Two-electron density-matrix bounds for singlet CaSe at 2.9 Å, (6e, 7o)

The bond is stretched from 2.43 to 2.9 Å. H is the Coulomb Hamiltonian of 6 electrons in the 7 natural orbitals of a ¹A₁ CASSCF/cc-pVDZ solution, with 24 inner orbitals (13 a₁, 1 a₂, 5 b₁, 5 b₂) kept full. This finite model is defined by its integrals in double precision, and its lower bounds say nothing about the continuum.

Orbitals (C2v labels; main atomic weights; outer means beyond the valence shells):
1 (b₁), 2 (b₂): Se 4pπ
3 (a₁): σ; Se 4p 58%, Ca 4s 30%
4 (a₁): σ*; Ca 4s 53%, Se 4p 36%
5 (b₁), 6 (b₂): partly outer π
7 (a₁): outer Se dδ

The determinant Φ with occupations |2220000⟩ lies at −3076.5628 hartree. E is H's lowest singlet eigenvalue, in millihartree (mEh) from there, and −E will be called the correlation energy. How closely does each positivity condition bound E, and what does it forbid?

Energy bounds are rounded outwards (lower ones down, upper ones up). The gaps and percentages that follow come from the printed numbers, and are rounded down where marked ≥.

⟨H⟩ is linear in the one- and two-electron density matrices (the moments), so its minimum under conditions that every state obeys is a lower bound, here certified in interval arithmetic. The minimizing moments are called the optimum. With annihilators a, occupations n = a†a and their total N, ⟨B†B⟩ ≥ 0 for any linear combination B of monomials aa (D), a†a† (Q) or a†a (G). For aaa (T1) or a†aa (T2), the three-electron terms cancel in ⟨B†B + BB†⟩ ≥ 0. The moments are spin-invariant, and obey the sum rules ⟨X(N − 6)⟩ = ⟨XS_z⟩ = 0 for X = 1 or a†a. So the 6 electrons form 6 singlet and 9 triplet pairs, and the 8 holes 10 and 18. The 209 distinct moments fill blocks of these sizes.
operators | A₁ | A₂ | B₁ | B₂
D, Q, spin 0 | 12 | 4 | 6 | 6
D, Q, spin 1 | 5 | 4 | 6 | 6
G, spin 0 | 17 | 8 | 12 | 12
G, spin 1 | 17 | 8 | 12 | 12
T1, spin 1/2 | 32 | 24 | 28 | 28
T1, spin 3/2 | 7 | 12 | 8 | 8
T2, spin 1/2 | 99 | 72 | 86 | 86
T2, spin 3/2 | 39 | 36 | 36 | 36

H couples Φ by V = 91 mEh to a function with occupations |2202000⟩ that lies Δ = 339 above it, so those two alone reach about Δ/2 − √(V² + Δ²/4) = −23. Full CI (142 ¹A₁ functions) gives a state Ψ with the leading weights |2220000⟩ 0.913, |2202000⟩ 0.033, |1211100⟩ 0.012, |2111010⟩ 0.012, |1120110⟩ 0.0062, |0220200⟩ 0.0045 and occupations 1.963, 1.963, 1.893, 0.100, 0.036, 0.036, 0.009. Ψ proves E ≤ −68.474 and is numerically exact, so a lower bound's gap to that is its own slack. Among cheaper upper bounds, CISD (30 functions) gives −63.3, CISDT (72 functions) gives −64.8 and CISDTQ (121 functions) gives −68.16.

In the ladder, Pauli caps each spin orbital at one electron. An eigenvalue is the least value of a condition's mean square over B with coefficients of norm 1, and the last column has those below −10⁻⁵ of the next two conditions, at each optimum.
conditions | E ≥ | gap | gap over −E | seconds | eigenvalues
D | −516 | 447.526 | 654% | 0.03 | Q −1.4, G −2.6
D+Pauli | −429 | 360.526 | 527% | 0.03 | Q −0.57, G −1.6
DQ | −347 | 278.526 | 407% | 0.03 | G −1.2, T1 −0.28
DG | −81.92 | 13.446 | 20% | 0.06 | Q −0.052, T1 −0.052
DQG | −79.36 | 10.886 | 16% | 0.08 | T1 −0.010, T2 −0.015
DQG+T1 | −73.54 | 5.066 | 7.4% | 0.1 | T2 −0.0039
DQG+T2 | −68.869 | 0.395 | 0.58% | 0.6 | –
DQG+T1+T2 | −68.869 | 0.395 | 0.58% | 0.6 | –

D alone lets orbital 3 [σ] hold 2.62 electrons, and Pauli closes 19% of the D gap.

The D+Pauli optimum violates Q, for example on orbitals 1, 2 [Se 4pπ]. Take B₁ = a†₁↑a†₁↓ and B₂ = a†₂↑a†₂↓.
rounded mean of | Ψ | D+Pauli
B₁†B₁ = (1−n₁↑)(1−n₁↓) = 1 − n₁↑ − n₁↓ + n₁↑n₁↓ | 0.008 | 0.581
B₂†B₂ = (1−n₂↑)(1−n₂↓) = 1 − n₂↑ − n₂↓ + n₂↑n₂↓ | 0.008 | 0.581
B₁†B₂ = a₁↓a₁↑a†₂↑a†₂↓ = a†₂↑a†₂↓a₁↓a₁↑ | 0.003 | −1.025
In the last column the cross term's size exceeds the Cauchy–Schwarz limit √(0.581×0.581) = 0.581. For B = B₁ + B₂, ⟨B†B⟩ = 0.581 + 0.581 − 2×1.025 = −0.888, against 0.022 in Ψ. In all, Q closes 23% of the D+Pauli gap. Imposing this 2×2 block alone gives E ≥ −422, or 8.5% of the gain from Q. All of Q on these 2 orbitals gives E ≥ −422, or 8.5% of that gain.

The DQ optimum violates G, for example on orbitals 1 [Se 4pπ], 3 [σ], 4 [σ*] and 5 [partly outer π]. Take B₁ = a†₄↓a₃↓, B₂ = a†₅↑a₁↑ and B₃ = a†₃↑a₄↑.
rounded mean of | Ψ | DQ
B₁†B₁ = n₃↓(1−n₄↓) = n₃↓ − n₃↓n₄↓ | 0.944 | 0.862
B₂†B₂ = n₁↑(1−n₅↑) = n₁↑ − n₁↑n₅↑ | 0.979 | 0.852
B₃†B₃ = (1−n₃↑)n₄↑ = n₄↑ − n₃↑n₄↑ | 0.048 | 0.138
B₁†B₂ = a†₃↓a₄↓a†₅↑a₁↑ = −a†₃↓a†₅↑a₄↓a₁↑ | 0.015 | 0.001
B₁†B₃ = a†₃↓a₄↓a†₃↑a₄↑ = a†₃↑a†₃↓a₄↓a₄↑ | −0.180 | −0.363
B₂†B₃ = a†₁↑a₅↑a†₃↑a₄↑ = −a†₁↑a†₃↑a₅↑a₄↑ | −0.043 | −0.334
For B = B₁ + B₂ + 2B₃, the last column gives ⟨B†B⟩ = 0.862 + 0.852 + 4×0.138 + 2×0.001 − 4×0.363 − 4×0.334 = −0.520, against 1.253 in Ψ. In all, G closes 96% of the DQ gap. Imposing this 3×3 block alone gives E ≥ −336, or 4.1% of the gain from G. All of G on these 4 orbitals gives E ≥ −260.8, or 32% of that gain.

The DG optimum violates Q, for example on orbitals 1 [Se 4pπ], 3 [σ] and 4 [σ*]. Take B₁ = a†₄↑a†₄↓, B₂ = a†₃↑a†₃↓ and B₃ = a†₁↑a†₁↓.
rounded mean of | Ψ | DG
B₁†B₁ = (1−n₄↑)(1−n₄↓) = 1 − n₄↑ − n₄↓ + n₄↑n₄↓ | 0.937 | 0.924
B₂†B₂ = (1−n₃↑)(1−n₃↓) = 1 − n₃↑ − n₃↓ + n₃↑n₃↓ | 0.039 | 0.050
B₃†B₃ = (1−n₁↑)(1−n₁↓) = 1 − n₁↑ − n₁↓ + n₁↑n₁↓ | 0.008 | 0.008
B₁†B₂ = a₄↓a₄↑a†₃↑a†₃↓ = a†₃↑a†₃↓a₄↓a₄↑ | −0.180 | −0.210
B₁†B₃ = a₄↓a₄↑a†₁↑a†₁↓ = a†₁↑a†₁↓a₄↓a₄↑ | −0.025 | −0.063
B₂†B₃ = a₃↓a₃↑a†₁↑a†₁↓ = a†₁↑a†₁↓a₃↓a₃↑ | 0.008 | −0.007
For B = B₁ + 3B₂ + 3B₃, the last column gives ⟨B†B⟩ = 0.924 + 9×0.050 + 9×0.008 − 6×0.210 − 6×0.063 − 18×0.007 = −0.318, against 0.274 in Ψ. In all, Q closes 19% of the DG gap. Imposing this 3×3 block alone gives E ≥ −81.56, or 14% of the gain from Q. All of Q on these 3 orbitals gives E ≥ −81.45, or 18% of that gain.

The DQG optimum violates T1, for example on orbitals 1, 2 [Se 4pπ] and 7 [outer Se dδ]. For B = a₇↑a₂↑a₁↑ (braces are anticommutators), {B†, B} = n₁↑n₂↑n₇↑ + (1−n₁↑)(1−n₂↑)(1−n₇↑) = 1 − n₁↑ − n₂↑ − n₇↑ + n₁↑n₂↑ + n₁↑n₇↑ + n₂↑n₇↑ has the mean 0.002 in Ψ, but −0.005 in that optimum. In all, T1 closes 53% of the DQG gap. Imposing this inequality alone gives E ≥ −78.78, or 10% of the gain from T1. All of T1 on these 3 orbitals gives E ≥ −78.78, or 10% of that gain.

The DQG optimum violates T2, for example on orbitals 2 [Se 4pπ], 3 [σ], 4 [σ*] and 6 [partly outer π]. Take B₁ = a†₃↓a₆↑a₃↑ and B₂ = a†₂↓a₄↑a₃↑.
rounded mean of | Ψ | DQG
{B₁†, B₁} = n₃↑(1−n₃↓)n₆↑ + (1−n₃↑)n₃↓(1−n₆↑) = n₃↓ − n₃↑n₃↓ + n₃↑n₆↑ − n₃↓n₆↑ | 0.016 | 0.009
{B₂†, B₂} = (1−n₂↓)n₃↑n₄↑ + n₂↓(1−n₃↑)(1−n₄↑) | 0.005 | −0.001
{B₁†, B₂} = −[n₃↑ + (1−n₃↑)]a†₂↓a†₆↑a₄↑a₃↓ = −a†₂↓a†₆↑a₄↑a₃↓ | 0.004 | 0.006
The last column's −0.001 for B₂ is already impossible, and the cross term makes it worse. For B = B₁ − 2B₂, ⟨B†B + BB†⟩ = 0.009 − 4×0.001 − 4×0.006 = −0.019, against 0.020 in Ψ. In all, T2 closes 96% of the DQG gap. Imposing this 2×2 block alone gives E ≥ −79.23, or 1.2% of the gain from T2. All of T2 on these 4 orbitals gives E ≥ −78.78, or 5.5% of that gain.

The DQG+T1 optimum violates T2, for example on orbitals 3 [σ] and 7 [outer Se dδ]. For B = a†₇↓a₇↑a₃↓, {B†, B} = n₃↓n₇↑(1−n₇↓) + (1−n₃↓)(1−n₇↑)n₇↓ = n₇↓ + n₃↓n₇↑ − n₃↓n₇↓ − n₇↑n₇↓ has the mean 0.0013 in Ψ, but −0.0006 in that optimum. In all, T2 closes 92% of the DQG+T1 gap. Imposing this inequality alone gives E ≥ −73.42, or 2.6% of the gain from T2. All of T2 on these 2 orbitals gives E ≥ −73.30, or 5.1% of that gain.

The optima's moments, here and above, are uncertified. In this selection, n with no arrow counts both spins, and S is an orbital's spin.
rounded mean of | Ψ | DQG+T1+T2 | DQG+T1 | DQG | DQ
n₁, n₂ | 1.963 | 1.962 | 1.951 | 1.951 | 1.705
n₃ | 1.893 | 1.892 | 1.883 | 1.882 | 1.724
n₄ | 0.100 | 0.101 | 0.125 | 0.117 | 0.276
n₅, n₆ | 0.036 | 0.037 | 0.041 | 0.042 | 0.282
n₇ | 0.009 | 0.009 | 0.009 | 0.016 | 0.028
a†₄↑a†₄↓a₃↓a₃↑ | −0.180 | −0.180 | −0.187 | −0.195 | −0.363
a†₅↑a†₅↓a₁↓a₁↑ | −0.071 | −0.072 | −0.077 | −0.079 | −0.309
a†₅↑a†₅↓a₃↓a₃↑ | −0.038 | −0.038 | −0.047 | −0.059 | −0.092
S₃·S₄ | −0.016 | −0.016 | −0.014 | −0.011 | −0.004
S₁·S₅ | −0.013 | −0.012 | −0.013 | −0.013 | −0.011

So −68.869 ≤ E ≤ −68.474. CISD provably holds at least 63.3/79.36 ≥ 79.7% of the correlation energy by DQG, and 63.3/68.869 ≥ 91.9% by DQG+T1+T2.